Li₂⁵⁺ along a magnetic field of 4.7e9 T

Nuclei of charges 3 and 3 are fixed on the z axis at −0.05 and 0.05, at distances r₁ and r₂ from the electron. In atomic units the nonrelativistic electron has H = ½(p + A)² − 10000 − 3/r₁ − 3/r₂, with A = 10000(−y, x, 0), so B = 20000, and the lowest Landau level is at 0. In the 3D continuum, enclose E, the lowest level with L_z = 0.

Bounds, including those on constants and percentages, are rounded outwards (lower ones down, upper ones up), as are the least and greatest depths. Gaps and percentages come from the printed numbers.

A share 0.059 of p²/2 holds the united charge's level n = 1 at −18/0.059, and lowers the Landau level by 10000(1 − √0.941) ≈ 299, so E ≥ −605.

The Landau level n costs 20000n. Let Vₙ(z) be the attraction's element between levels 0 and n. A unit charge at the origin has V₀ = 100·g, with ζ = 100·|z| and g = √π exp(ζ²) erfc ζ. That peaks at √(10000π) ≤ 178, where (Vₙ/V₀)² = 1/4, 9/64 and 25/256 for n = 1, 2, 3, and falls as 1/|z| − 0.00005/|z|³. On n ≥ 1, a computed matrix norm gives 1/r ≤ 1.61n√B, so the attraction uses at most 6·1.61/√20000 ≤ 0.069 of those levels' cost. Completing the square on them puts E between the lowest levels of the 1D wells V₀ (of all the nuclei) and
  W = V₀ + Y/0.931,  Y = Σ Vₙχₙ over all n ≥ 1.
Freezing z gives χₙ = Vₙ/(20000n), and Schur's test allows the smoothed χₙ = (20000n + ½p_z²)⁻¹Vₙ. The table's Y is summed from unrounded Vₙ.
z | axial attraction | V₀ | V₁ | V₂ | frozen Y | smoothed Y
0 | 120 | 118 | 2.15 | 0.11 | 2.3e-4 | 2.7e-4
0.05 | ∞ | 562 | 266 | 200 | 6.2 | 3.1
0.0525 | 1230 | 439 | 156 | 97 | 1.6 | 1.3
0.055 | 629 | 356 | 95.7 | 50 | 0.54 | 0.58
0.06 | 327 | 255 | 41.2 | 15 | 0.091 | 0.13
0.07 | 175 | 161 | 11.2 | 2.2 | 0.0064 | 0.010
0.1 | 80.0 | 78.8 | 1.12 | 0.055 | 6.3e-5 | 7.2e-5
0.25 | 25.0 | 25.0 | 0.0241 | 7.8e-5 | 2.9e-8 | 2.9e-8

The nodes of u″ = −q²u, q² = 2(depth + ε), count the levels below ε. Take ε = −193 with the frozen W's greatest depth in each step, and ε = −119 with V₀'s least. Start from u′(0) = 0, by symmetry, and carry q and u′/u unrounded.
z | greatest | q | final u′/u | least | q | final u′/u
0 to 0.023 | 146 | 9.70i | 2.13 | 117 | 2.00i | 0.0919
0.023 to 0.034 | 199 | 3.46 | 1.95 | 145 | 7.21 | −0.481
0.034 to 0.041 | 276 | 12.9 | 0.773 | 198 | 12.6 | −1.60
0.041 to 0.046 | 389 | 19.8 | −1.19 | 275 | 17.7 | −3.18
0.046 to 0.05 | 569 | 27.4 | −4.23 | 387 | 23.2 | −5.40
0.05 to 0.053 | 569 | 27.4 | −6.57 | 419 | 24.5 | −7.33
0.053 to 0.058 | 422 | 21.4 | −9.17 | 287 | 18.3 | −9.35
0.058 to 0.065 | 288 | 13.8 | −11.2 | 196 | 12.4 | −11.2
0.065 to 0.08 | 198 | 3.16 | −13.7 | 118 | 1.41i | −13.4
0.08 to 0.1 | 119 | 12.2i | −14.7 | 78.6 | 8.99i | −16.0
Beyond 0.1 the depths 78.9 and 0 add a node if u′/u < −15.1 and −15.4. With 0 and 1 nodes in z > 0, −193 ≤ E ≤ −119.

With fine steps, and χ₁ to χ_N smoothed and used in the trial f(z)(|0⟩ + Σχₙ|n⟩):
N | lower | upper | gap/binding | seconds
0 | −153.49 | −153.19 | 0.20% | 0.6
1 | −153.45 | −153.33 | 0.078% | 0.6
3 | −153.428 | −153.373 | 0.036% | 0.6
10 | −153.423 | −153.387 | 0.023% | 0.6
40 | −153.421 | −153.390 | 0.020% | 0.6
Relative gaps use the electron's binding energy at the best upper bound, 153.39, or about 4170 eV. The adiabatic approximation, which keeps V₀ alone, has its level between −153.206 and −153.195. So the fine steps account for a gap of at most 0.0072%, and that approximation misses between 0.11% and 0.15% of the binding. The binding energy is overstated 3.9 times by the shared kinetic energy.

The adiabatic state has ⟨V₀⟩ ≈ 187 and √⟨z²⟩ ≈ 0.0663 (uncertified), and rms distance from the axis √(2/20000) ≈ 0.0100.

At spacing R the nuclei repel with 9/R:
R | E from | to | total from | to
0.025 | −216.03 | −215.96 | 143.97 | 144.04
0.05 | −191.14 | −191.09 | −11.14 | −11.09
0.075 | −169.99 | −169.94 | −49.99 | −49.94
0.1 | −153.43 | −153.39 | −63.43 | −63.39
0.15 | −130.58 | −130.54 | −70.58 | −70.54
0.2 | −116.46 | −116.43 | −71.46 | −71.43
0.4 | −95.59 | −95.56 | −73.09 | −73.06
These points don't bracket a minimum. A lone Li²⁺ with L_z = 0 has its lowest level between −86.20 and −86.18, below every total here.